A lower bound worked in full for H₂CN⁻ with C–N at 1.8 Å, (4e, 4o)

The model geometry is planar C2v, with these bond lengths in Å: C–N 1.23; each C–H 1.18. Angle: H1–C–H2 105°. From there C–N is set to 1.8 Å, the pieces moving rigidly. H is the Coulomb Hamiltonian of 4 electrons in the 4 natural orbitals of a ¹A₁ CASSCF/cc-pVDZ solution, with 6 inner orbitals (4 a₁, 2 b₂) kept full.

Orbitals (C2v labels; main atomic weights):
1 (a₁): σ(C–N); N 2p 44%, C 2p 34%
2 (b₁): π(C–N); C 2p 56%, N 2p 42%
3 (b₁): π*(C–N); N 2p 57%, C 2p 43%
4 (a₁): σ*(C–N); N 2p 54%, C 2p 21%

With E_pq = Σ_σ a†_pσ a_qσ, and leaving out the constant energy of the nuclei and inner orbitals, H = Σ h_pq E_pq + ½ Σ (pq|rs)(E_pq E_rs − δ_qr E_ps). The integrals below, rounded to whole millihartrees (mEh), define this finite model, whose lower bounds say nothing about the continuum. Those not related to them by permutation symmetry are zero.
h₁₁ = −1545, h₂₂ = −1267, h₃₃ = −1189, h₄₄ = −1169, h₁₄ = 26, h₂₃ = 19
(11|11) = 529, (22|22) = 415, (33|33) = 474, (44|44) = 582, (11|22) = 426, (11|33) = 441, (11|44) = 534, (22|33) = 434, (22|44) = 444, (33|44) = 479
(12|12) = 32, (13|13) = 20, (14|14) = 166, (23|23) = 169, (24|24) = 25, (34|34) = 32
(11|14) = −16, (11|23) = −10, (12|13) = 9, (12|24) = −10, (12|34) = −28, (13|24) = −20, (13|34) = −6, (14|22) = −9, (14|23) = −136, (14|33) = 25, (14|44) = 31, (22|23) = −4, (23|33) = −44, (23|44) = −45, (24|34) = 4

Enclose its lowest singlet energy E by a trial state and a certificate short enough to check.

Energy bounds are rounded outwards (lower ones down, upper ones up), and floors on eigenvalues and the certificate's constant are rounded down. Gaps come from the printed energies.

The determinant Φ with occupations |2200⟩ has E₀ = 2h₁₁ + 2h₂₂ + (11|11) + (22|22) + 4(11|22) − 2(12|12) = −3040. These orthogonal functions have its spin:
E₃₂²Φ/2, with coupling to Φ (23|23) = 169, lies −2h₂₂ + 2h₃₃ − (22|22) + (33|33) − 4(11|22) + 4(11|33) + 2(12|12) − 2(13|13) = 299 above it
E₄₁²Φ/2, with coupling to Φ (14|14) = 166, lies −2h₁₁ + 2h₄₄ − (11|11) + (44|44) − 4(11|22) + 4(22|44) + 2(12|12) − 2(24|24) = 891 above it
E₃₂E₄₁Φ, with squared norm 4 and coupling to Φ −2(13|24) + 4(14|23) = −504
E₃₁²E₄₂²Φ/4, with coupling to Φ 0
On Φ and these, H − E₀ has the lower triangle [0; 169, 299; 166, 0, 891; −504, −488, −488, 3634; 0, 166, 169, −504, 1232]. The coefficients 1, −0.35, −0.14, 0.07, 0.09 give E ≤ −3040 − 141.0535/1.1698 ≤ −3160.57. Full CI, which is numerically exact, gives E ≤ −3169.175, so the correlation energy E₀ − E is 129.175 mEh.

On 4 electrons, H is a sum over pairs of K = (h + h′)/3 + v, where h and h′ act on the pair's two electrons and v is their repulsion. A singlet has on average 3 singlet and 3 triplet pairs. Each costs at least K's lowest eigenvalue for its spin (the D condition). The normalized pair 11 has 2×(−1545)/3 + 529 = −501.0, and 12 has (−1545 − 1267)/3 + 426 ± 32. Here are K's blocks, as rounded lower triangles, each with a floor on its eigenvalues that was proved by exact elimination.
Singlet 11, 14, 22, 23, 33, 44: [−501.0; −10.4, −204.7; 32.0, −14.1, −429.7; 12.7, −48.0, 3.3, −215.7; 20.0, −8.5, 169.0, −53.3, −318.7; 166.0, 56.1, 25.0, 5.7, 32.0, −197.3] ≥ −582.2
Singlet 12, 13, 24, 34: [−479.3; 5.3, −450.3; −10.3, −164.0, −343.0; −156.0, 27.7, −34.7, −275.0] ≥ −569.4
Triplet 12, 13, 24, 34: [−543.3; −12.7, −490.3; −9.7, 108.0, −393.0; 116.0, −39.7, −42.7, −339.0] ≥ −596.2
Triplet 14, 23: [−536.7; −8.0, −553.7] ≥ −556.9
So E ≥ −3×582.2 − 3×596.2 = −3535.2, a gap of 283% of the correlation energy.

Holes give the Q condition. The full shell has the Fock elements F₁₁ = −1545 + 529 + 2×426 − 32 + 2×441 − 20 + 2×534 − 166 = 1568, F₂₂ = −1267 + 415 + 2×426 − 32 + 2×434 − 169 + 2×444 − 25 = 1530, F₃₃ = −1189 + 474 + 2×441 − 20 + 2×434 − 169 + 2×479 − 32 = 1772, F₄₄ = −1169 + 582 + 2×534 − 166 + 2×444 − 25 + 2×479 − 32 = 2104, F₁₄ = 89 and F₂₃ = −152, and the energy tr(h + F) = 1804. Its 4 holes have −F for h and the same repulsion, and form 3 singlet and 3 triplet pairs.
Singlet 11, 14, 22, 23, 33, 44: [−516.3; −64.6, −524.0; 32.0, −14.1, −605.0; 12.7, −48.0, 66.0, −497.7; 20.0, −8.5, 169.0, 9.4, −707.3; 166.0, 1.9, 25.0, 5.7, 32.0, −820.7] ≥ −898.9
Singlet 12, 13, 24, 34: [−574.7; 49.7, −652.3; −48.7, −164.0, −742.3; −156.0, −10.7, 9.7, −781.0] ≥ −870.0
Triplet 12, 13, 24, 34: [−638.7; 31.7, −692.3; 28.7, 108.0, −792.3; 116.0, −1.3, 1.7, −845.0] ≥ −898.3
Triplet 14, 23: [−856.0; −8.0, −835.7] ≥ −858.8
So E ≥ 1804 − 3×898.9 − 3×898.3 = −3587.6, a gap of 324%.

Subtracting squares first does better. Let γ_pq = ⟨E_pq⟩ and Γ_pq,rs = Σ_στ ⟨a†_pσ a†_qτ a_sτ a_rσ⟩ = Γ_qp,sr = Γ_rs,pq in a real state, so that ⟨H⟩ = Σ h_pq γ_pq + ½ Σ (pr|qs) Γ_pq,rs. ‖B‖² is ⟨B†B⟩ summed over any spin components, P†_pq = a†_p↑a†_q↓ + a†_q↑a†_p↓ (one term if p = q), and T†_pq creates a normalized triplet pair.
s₁ = ‖E₁₄ − E₂₃ − 0.57E₃₂ + 0.35E₄₁‖² = 0.1225γ₁₁ + 0.3249γ₂₂ + γ₃₃ + γ₄₄ + 1.1225Γ₁₄,₄₁ + 1.3249Γ₂₃,₃₂ + 0.7Γ₁₁,₄₄ − 1.84Γ₁₂,₄₃ − 2.399Γ₁₃,₄₂ + 1.14Γ₂₂,₃₃
s₂ = ‖T†₁₄‖² = 3 − 1.5γ₁₁ − 1.5γ₄₄ + 0.5Γ₁₄,₁₄ − 0.5Γ₁₄,₄₁
s₃ = ‖P†₁₁ + 0.67P†₂₂ + 0.28P†₃₃ + 0.24P†₄₄‖² = 1.5849 − γ₁₁ − 0.4489γ₂₂ − 0.0784γ₃₃ − 0.0576γ₄₄ + 0.5Γ₁₁,₁₁ + 0.22445Γ₂₂,₂₂ + 0.0392Γ₃₃,₃₃ + 0.0288Γ₄₄,₄₄ + 0.67Γ₁₁,₂₂ + 0.28Γ₁₁,₃₃ + 0.24Γ₁₁,₄₄ + 0.1876Γ₂₂,₃₃ + 0.1608Γ₂₂,₄₄ + 0.0672Γ₃₃,₄₄
s₄ = ‖P†₁₂ + 0.3P†₁₃ − 0.28P†₂₄ − 0.24P†₃₄‖² = 2.452 − 1.09γ₁₁ − 1.0784γ₂₂ − 0.1476γ₃₃ − 0.136γ₄₄ + 0.704γ₁₄ − 0.7344γ₂₃ + Γ₁₂,₁₂ + Γ₁₂,₂₁ + 0.09Γ₁₃,₁₃ + 0.09Γ₁₃,₃₁ + 0.0784Γ₂₄,₂₄ + 0.0784Γ₂₄,₄₂ + 0.0576Γ₃₄,₃₄ + 0.0576Γ₃₄,₄₃ + 0.6Γ₁₂,₁₃ − 0.56Γ₁₂,₂₄ + 0.6Γ₁₂,₃₁ − 0.48Γ₁₂,₃₄ − 0.56Γ₁₂,₄₂ − 0.48Γ₁₂,₄₃ − 0.168Γ₁₃,₂₄ − 0.144Γ₁₃,₃₄ − 0.168Γ₁₃,₄₂ − 0.144Γ₁₃,₄₃ + 0.1344Γ₂₄,₃₄ + 0.1344Γ₂₄,₄₃
s₅ = ‖P†₂₂ + 0.33P†₃₃ + 0.32P†₂₃‖² = 1.3137 − 1.1024γ₂₂ − 0.2113γ₃₃ − 0.8512γ₂₃ + 0.5Γ₂₂,₂₂ + 0.1024Γ₂₃,₂₃ + 0.1024Γ₂₃,₃₂ + 0.05445Γ₃₃,₃₃ + 0.64Γ₂₂,₂₃ + 0.33Γ₂₂,₃₃ + 0.2112Γ₂₃,₃₃
s₆ = ‖E₁₄ + 0.22E₃₃ + 0.2E₄₁ − 0.2E₃₂‖² = 0.04γ₁₁ + 0.04γ₂₂ + 0.0484γ₃₃ + γ₄₄ − 0.088γ₂₃ + 1.04Γ₁₄,₄₁ + 0.04Γ₂₃,₃₂ + 0.0484Γ₃₃,₃₃ + 0.4Γ₁₁,₄₄ − 0.4Γ₁₂,₄₃ − 0.08Γ₁₃,₄₂ + 0.528Γ₁₃,₄₃ − 0.088Γ₂₃,₃₃
s₇ = ‖P†₁₁ − 0.82P†₁₄ + 0.34P†₂₃‖² = 2.576 − 1.6724γ₁₁ − 0.1156γ₂₂ − 0.1156γ₃₃ − 0.6724γ₄₄ + 1.64γ₁₄ + 0.5Γ₁₁,₁₁ + 0.6724Γ₁₄,₁₄ + 0.6724Γ₁₄,₄₁ + 0.1156Γ₂₃,₂₃ + 0.1156Γ₂₃,₃₂ − 1.64Γ₁₁,₁₄ + 0.68Γ₁₁,₂₃ − 0.5576Γ₁₄,₂₃ − 0.5576Γ₁₄,₃₂
s₈ = ‖E₁₃ − 0.43E₂₄ − 0.26E₄₃‖² = 1.0676γ₃₃ + 0.1849γ₄₄ + Γ₁₃,₃₁ + 0.1849Γ₂₄,₄₂ + 0.0676Γ₃₄,₄₃ − 0.52Γ₁₃,₃₄ − 0.86Γ₁₄,₃₂ + 0.2236Γ₂₃,₄₄
s₉ = ‖E₁₂ − 0.63E₄₃ − 0.35E₂₄‖² = γ₂₂ + 0.3969γ₃₃ + 0.1225γ₄₄ + Γ₁₂,₂₁ + 0.1225Γ₂₄,₄₂ + 0.3969Γ₃₄,₄₃ − 1.26Γ₁₃,₂₄ − 0.7Γ₁₄,₂₂ + 0.441Γ₂₃,₄₄
s₁₀ = ‖P†₂₂ − 0.75P†₁₁ + 0.39P†₃₃ − 0.13P†₄₄‖² = 1.7315 − 0.5625γ₁₁ − γ₂₂ − 0.1521γ₃₃ − 0.0169γ₄₄ + 0.28125Γ₁₁,₁₁ + 0.5Γ₂₂,₂₂ + 0.07605Γ₃₃,₃₃ + 0.00845Γ₄₄,₄₄ − 0.75Γ₁₁,₂₂ − 0.2925Γ₁₁,₃₃ + 0.0975Γ₁₁,₄₄ + 0.39Γ₂₂,₃₃ − 0.13Γ₂₂,₄₄ − 0.0507Γ₃₃,₄₄

In ⟨H⟩ − 104s₁ − 37.1s₂ − 54s₃ − 27s₄ − 54.4s₅ − 103s₆ − 26.2s₇ − 35.5s₈ − 20s₉ − 12s₁₀, these coefficients change:
constant: −3×37.1 − 1.5849×54 − 2.452×27 − 1.3137×54.4 − 2.576×26.2 − 1.7315×12 ≥ −422.83
γ₁₁: −1545 − 0.1225×104 + 1.5×37.1 + 54 + 1.09×27 − 0.04×103 + 1.6724×26.2 + 0.5625×12 ≈ −1372.21
γ₂₂: −1267 − 0.3249×104 + 0.4489×54 + 1.0784×27 + 1.1024×54.4 − 0.04×103 + 0.1156×26.2 − 20 + 12 ≈ −1196.55
γ₃₃: −1189 − 104 + 0.0784×54 + 0.1476×27 + 0.2113×54.4 − 0.0484×103 + 0.1156×26.2 − 1.0676×35.5 − 0.3969×20 + 0.1521×12 ≈ −1319.26
γ₄₄: −1169 − 104 + 1.5×37.1 + 0.0576×54 + 0.136×27 − 103 + 0.6724×26.2 − 0.1849×35.5 − 0.1225×20 + 0.0169×12 ≈ −1304.76
γ₁₄: 52 − 0.704×27 − 1.64×26.2 ≈ −9.98
γ₂₃: 38 + 0.7344×27 + 0.8512×54.4 + 0.088×103 ≈ 113.2
Γ₁₁,₁₁: 264.5 − 0.5×54 − 0.5×26.2 − 0.28125×12 ≈ 221.03
Γ₁₂,₁₂: 426 − 27 = 399
Γ₁₂,₂₁: 32 − 27 − 20 = −15
Γ₁₃,₁₃: 441 − 0.09×27 = 438.57
Γ₁₃,₃₁: 20 − 0.09×27 − 35.5 = −17.93
Γ₁₄,₁₄: 534 − 0.5×37.1 − 0.6724×26.2 ≈ 497.83
Γ₁₄,₄₁: 166 − 1.1225×104 + 0.5×37.1 − 1.04×103 − 0.6724×26.2 ≈ −56.93
Γ₂₂,₂₂: 207.5 − 0.22445×54 − 0.5×54.4 − 0.5×12 ≈ 162.18
Γ₂₃,₂₃: 434 − 0.1024×54.4 − 0.1156×26.2 ≈ 425.4
Γ₂₃,₃₂: 169 − 1.3249×104 − 0.1024×54.4 − 0.04×103 − 0.1156×26.2 ≈ 18.49
Γ₂₄,₂₄: 444 − 0.0784×27 ≈ 441.88
Γ₂₄,₄₂: 25 − 0.0784×27 − 0.1849×35.5 − 0.1225×20 ≈ 13.87
Γ₃₃,₃₃: 237 − 0.0392×54 − 0.05445×54.4 − 0.0484×103 − 0.07605×12 ≈ 226.02
Γ₃₄,₃₄: 479 − 0.0576×27 ≈ 477.44
Γ₃₄,₄₃: 32 − 0.0576×27 − 0.0676×35.5 − 0.3969×20 ≈ 20.11
Γ₄₄,₄₄: 291 − 0.0288×54 − 0.00845×12 ≈ 289.34
Γ₁₁,₁₄: −32 + 1.64×26.2 ≈ 10.97
Γ₁₁,₂₂: 32 − 0.67×54 + 0.75×12 = 4.82
Γ₁₁,₂₃: 18 − 0.68×26.2 ≈ 0.18
Γ₁₁,₃₃: 20 − 0.28×54 + 0.2925×12 = 8.39
Γ₁₁,₄₄: 166 − 0.7×104 − 0.24×54 − 0.4×103 − 0.0975×12 = 37.87
Γ₁₂,₁₃: −20 − 0.6×27 = −36.2
Γ₁₂,₂₄: −20 + 0.56×27 = −4.88
Γ₁₂,₃₁: 18 − 0.6×27 = 1.8
Γ₁₂,₃₄: −40 + 0.48×27 = −27.04
Γ₁₂,₄₂: −18 + 0.56×27 = −2.88
Γ₁₂,₄₃: −272 + 1.84×104 + 0.48×27 + 0.4×103 = −26.48
Γ₁₃,₂₄: −56 + 0.168×27 + 1.26×20 ≈ −26.26
Γ₁₃,₃₄: −12 + 0.144×27 + 0.52×35.5 ≈ 10.35
Γ₁₃,₄₂: −272 + 2.399×104 + 0.168×27 + 0.08×103 ≈ −9.73
Γ₁₃,₄₃: 50 + 0.144×27 − 0.528×103 ≈ −0.5
Γ₁₄,₂₂: −20 + 0.7×20 = −6
Γ₁₄,₂₃: −56 + 0.5576×26.2 ≈ −41.39
Γ₁₄,₃₂: −40 + 0.5576×26.2 + 0.86×35.5 ≈ 5.14
Γ₂₂,₂₃: −8 − 0.64×54.4 ≈ −42.82
Γ₂₂,₃₃: 169 − 1.14×104 − 0.1876×54 − 0.33×54.4 − 0.39×12 ≈ 17.68
Γ₂₂,₄₄: 25 − 0.1608×54 + 0.13×12 ≈ 17.88
Γ₂₃,₃₃: −88 − 0.2112×54.4 + 0.088×103 ≈ −90.43
Γ₂₃,₄₄: 8 − 0.2236×35.5 − 0.441×20 ≈ −8.76
Γ₂₄,₃₄: −90 − 0.1344×27 ≈ −93.63
Γ₂₄,₄₃: 8 − 0.1344×27 ≈ 4.37
Γ₃₃,₄₄: 32 − 0.0672×54 + 0.0507×12 ≈ 28.98
Sharing each, unrounded, among its equal moments gives new integrals, and a new K.
Singlet 11, 14, 22, 23, 33, 44: [−472.76; 5.40, −451.42; 4.82, −4.24, −473.34; 0.13, −18.13, −3.59, −394.71; 8.39, −8.49, 17.68, −37.26, −427.46; 37.87, 41.49, 17.88, −6.19, 28.98, −291.15] ≥ −480.79
Singlet 12, 13, 24, 34: [−472.26; 1.67, −476.52; −5.54, −18.00, −378.02; −26.76, 3.26, −25.76, −377.12] ≥ −480.81
Triplet 12, 13, 24, 34: [−442.26; −0.13, −440.66; 0.66, −8.27, −405.76; −0.28, 7.08, −30.13, −417.33] ≥ −442.69
Triplet 14, 23: [−337.56; −23.27, −431.69] ≥ −437.13
So E ≥ −422.83 − 3×480.81 − 3×442.69 = −3193.33, a gap of 19%, and with the short trial state −3193.33 ≤ E ≤ −3160.57.

What each square buys, with the weights optimized afresh each time:
square | E ≥ with those up to it | E ≥ with all but it
s₁ | −3344.5 | −3459
s₂ | −3285.8 | −3223.6
s₃ | −3261.3 | −3236.9
s₄ | −3245.1 | −3220.7
s₅ | −3229.1 | −3221.1
s₆ | −3214.5 | −3217.2
s₇ | −3205.1 | −3203.4
s₈ | −3198.7 | −3204.9
s₉ | −3195.4 | −3198.7
s₁₀ | −3192.0 | −3195.4

A semidefinite program over all squares of aa, a†a† and a†a (DQG) certifies −3175.72 (a gap of 5.1%, in 0.02 s). Adding T1 and T2′, the sums of two squares of cubic operators whose three-electron terms cancel, gives −3170.132 (a gap of 0.74%, in 0.04 s).